Weighted clusters for the spin-1/2 Heisenberg model in a field on a 1/4-depleted square lattice, J = (1, 1), h = 1.2

Spins 1/2 sit on an infinite square lattice with 1/4 of its sites removed. Its 2D cell has six sites (A1, A2, B1, B2, C1, C2), and B1(0,−1) is B1 shifted by (0,−1) cells. Each cell's eight bonds form two symmetry classes:
class 1, J₁ = 1: A1–B1, A1–B2, A2–B1(0,−1), A2–B2(−1,−1) (making chains)
class 2, J₂ = 1: A1–C1, A1–C2, A2–C1, A2–C2 (making squares)
H = Σ J Sᵢ·Sⱼ − h Σ Sᶻᵢ counts each bond once, with h = 1.2 and ħ = 1. Bound the ground-state energy per site, e.

Bounds are rounded outwards (lower ones down, upper ones up), and the levels in the term-by-term sum down. Gaps and percentages come from the printed numbers.

Let c₁, c₂ be the means of ⟨S·S⟩ over each class and m(A), m(B), m(C) those of ⟨Sᶻ⟩ over each letter's sites. Then e = (2/3)c₁ + (2/3)c₂ − 0.4 m(A) − 0.4 m(B) − 0.4 m(C). Let each bond take the field 0.3 |J| from an A site, 0.6 |J| from a B site and 0.6 |J| from a C site. One bond splits by its total Sᶻ, with levels −0.25 ± √0.2725, −0.2, 0.7. Term by term, e ≥ −(4/3) × 0.7721 > −1.0295.

Any state bounds e from above. These repeat a unit along the given cell vectors, perhaps with commuting or disjoint gates on top, so that interval arithmetic can evaluate them on the infinite lattice.
optimized unit | repeated by | e ≤
six unentangled spins | (1,0) (0,1) | −0.5366
six spins with 8 commuting gates exp(−iθSᶻSᶻ), one a bond, in local axes | (1,0) (0,1) | −0.6589
one 12-site cluster | (1,2) (1,0) | −0.6566
one 12-site cluster joined by three 4-site gates | (1,2) (1,0) | −0.6784

For Anderson's cluster bound, spread one cell's total couplings, 4 for c₁, 4 for c₂, −2.4 for m(A), −2.4 for m(B) and −2.4 for m(C), over the matching terms in a cluster, to make an operator W. Averaged over its symmetry copies, ⟨W⟩ = 6e in the ground state, so e ≥ λ/6 for its lowest eigenvalue λ. The weights can be tuned, and other terms added with weights that cancel over equivalent places, since neither changes that average. These are six of 50 clusters tried with tuned weights, each the best trade-off of bound and simplicity in its size range, except V, picked as a weaker contrast:
I, a class-2 bond with two of its four neighbours and one further site: A1, C1, A2, B1, A2(0,1)
II, a class-1 bond with its four neighbours and one further site: A1, B1, B2, C1, A2(0,1), C2, A2
III, a class-2 bond with its four neighbours and three further sites: A1, C1, A2, C2, B1, B2, B2(−1,−1), A2(0,1), A2(1,1)
IV, a class-2 square with its four neighbours and four further sites: A1, C1, A2, C2, B1, B2, B1(0,−1), B2(−1,−1), A1(0,−1), A2(0,1), A1(−1,−1), A2(1,1)
V, a dodecagon: A1, B2, A2(1,1), B1(1,0), A1(1,0), C2(1,0), A2(1,0), B2(0,−1), A1(0,−1), B1(0,−1), A2, C1
VI, A1 with its four neighbours and nine further sites: A1, C1, C2, A2, B1, B2, A2(0,1), A2(1,1), B1(0,−1), B2(−1,−1), B1(1,0), B2(−1,0), A1(0,−1), A1(−1,−1)

The table has certified lower bounds on e, with the number of free weights in brackets. The gap is from a row's best bound to the best trial state's energy, relative to that energy's magnitude, 0.6784.
cluster | sites | bonds by class | equal weights | tuned weights | added pair terms | added three-site terms | gap | seconds
I | 5 | 2+2 | −0.7316 | −0.7235 (4) | −0.7235 (8) | −0.7234 (10) | 6.6% | 0.1
II | 7 | 3+4 | −0.7264 | −0.6909 (9) | −0.6887 (25) | −0.6884 (66) | 1.5% | 0.6
III | 9 | 5+4 | −0.7320 | −0.6855 (13) | −0.6852 (49) | not run | 1.0% | 0.7
IV | 12 | 8+4 | −0.7315 | −0.6829 (2) | −0.6829 (4) | −0.6829 (5) | 0.66% | 2
V | 12 | 8+4 | −0.7125 | −0.7107 (2) | −0.7107 (4) | −0.7107 (5) | 4.8% | 1
VI | 14 | 10+4 | −0.7515 | −0.6828 (10) | −0.6823 (50) | not run | 0.57% | 31
On VI, tuned weights close 94% of the gap from −0.7515 and added pair terms 0.68%. The 9 sites of III beat the 12 of V by 0.0255.

Number the sites of IV from 1 to 12. Each row's terms share its weight evenly.
for | terms | equal weight | mean in a ground state of that W | tuned weight
c₁ | 1–5, 1–6, 3–7, 3–8 | 2 | −0.351 | 2.7
c₁ | 5–10, 6–12, 7–9, 8–11 | 2 | 0.229 | 1.3
c₂ | 1–2, 1–4, 2–3, 3–4 | 4 | −0.375 | 4
m(A) | 1, 3 | −0.8 | −0.356 | −1.77
m(A) | 9, 10, 11, 12 | −1.6 | 0.499 | −0.63
m(B) | 5, 6, 7, 8 | −2.4 | 0.470 | −2.4
m(C) | 2, 4 | −2.4 | 0.418 | −2.4
Equal weights let c₁ be −0.351 on 1–5 but 0.229 on the equivalent 5–10. Tuning gives these two terms the weights 0.68 and 0.33, and both means become −0.350 in a mixture of the tuned W's lowest states. For total Sᶻ = −1, 0, 1, 2, 3, W's lowest levels are −3.2162, −4.0963, −4.0977, −4.0847, −4.0538, and no other sector goes below the least of them. With these rounded weights, interval Cholesky factorization proves W ≥ −4.0978, so e ≥ −0.6830. The table's −0.6829 comes from a separate certificate, with the weights tuned to seven decimals.

The best lower bound is the table's entry for VI with added pair terms, whose certificate isn't printed. So −0.6823 ≤ e ≤ −0.6784, which is 0.1418 to 0.1457 below the unentangled state's −0.5366. Diagonalizing 12 sites with periods (1,1) (1,−1) gives an uncertified −0.6891, which the lower bound rules out for the infinite lattice.
uncertified mean | optimum of cluster VI | best trial state | difference × coefficient in e
c₁ | −0.3478 | −0.3402 | 0.0051
c₂ | −0.3708 | −0.3775 | −0.0045
m(A) | −0.2886 | −0.3187 | 0.0120
m(B) | 0.4070 | 0.4222 | −0.0061
m(C) | 0.3894 | 0.3965 | −0.0028
The last column adds up to 0.0037, which differs from cluster VI's gap of 0.0039 owing to rounding.

Retuning cluster IV, without added terms, at other values of h gives these bounds, beside some of its uncertified means:
h | e ≥ | m(A) | m(B) | m(C)
0.45 | −0.5584 | −0.29 | 0.40 | 0.38
0.7 | −0.5994 | −0.29 | 0.40 | 0.38
0.95 | −0.6410 | −0.29 | 0.40 | 0.39
1.45 | −0.7258 | −0.26 | 0.40 | 0.38
1.7 | −0.7716 | −0.21 | 0.39 | 0.39
2.2 | −0.8868 | 0.02 | 0.40 | 0.40
Used as a trial state at another h, the original ground state has energy e + (−(1/3)m(A) − (1/3)m(B) − (1/3)m(C))(h − 1.2), which can't be below that row's bound. Since e ≤ −0.6784, h = 1.7 gives (1/3)m(A) + (1/3)m(B) + (1/3)m(C) ≤ (−0.7716 + 0.6784)/(−0.5) ≤ 0.187 and h = 0.45 gives (1/3)m(A) + (1/3)m(B) + (1/3)m(C) ≥ (−0.5584 + 0.6784)/0.75 ≥ 0.160.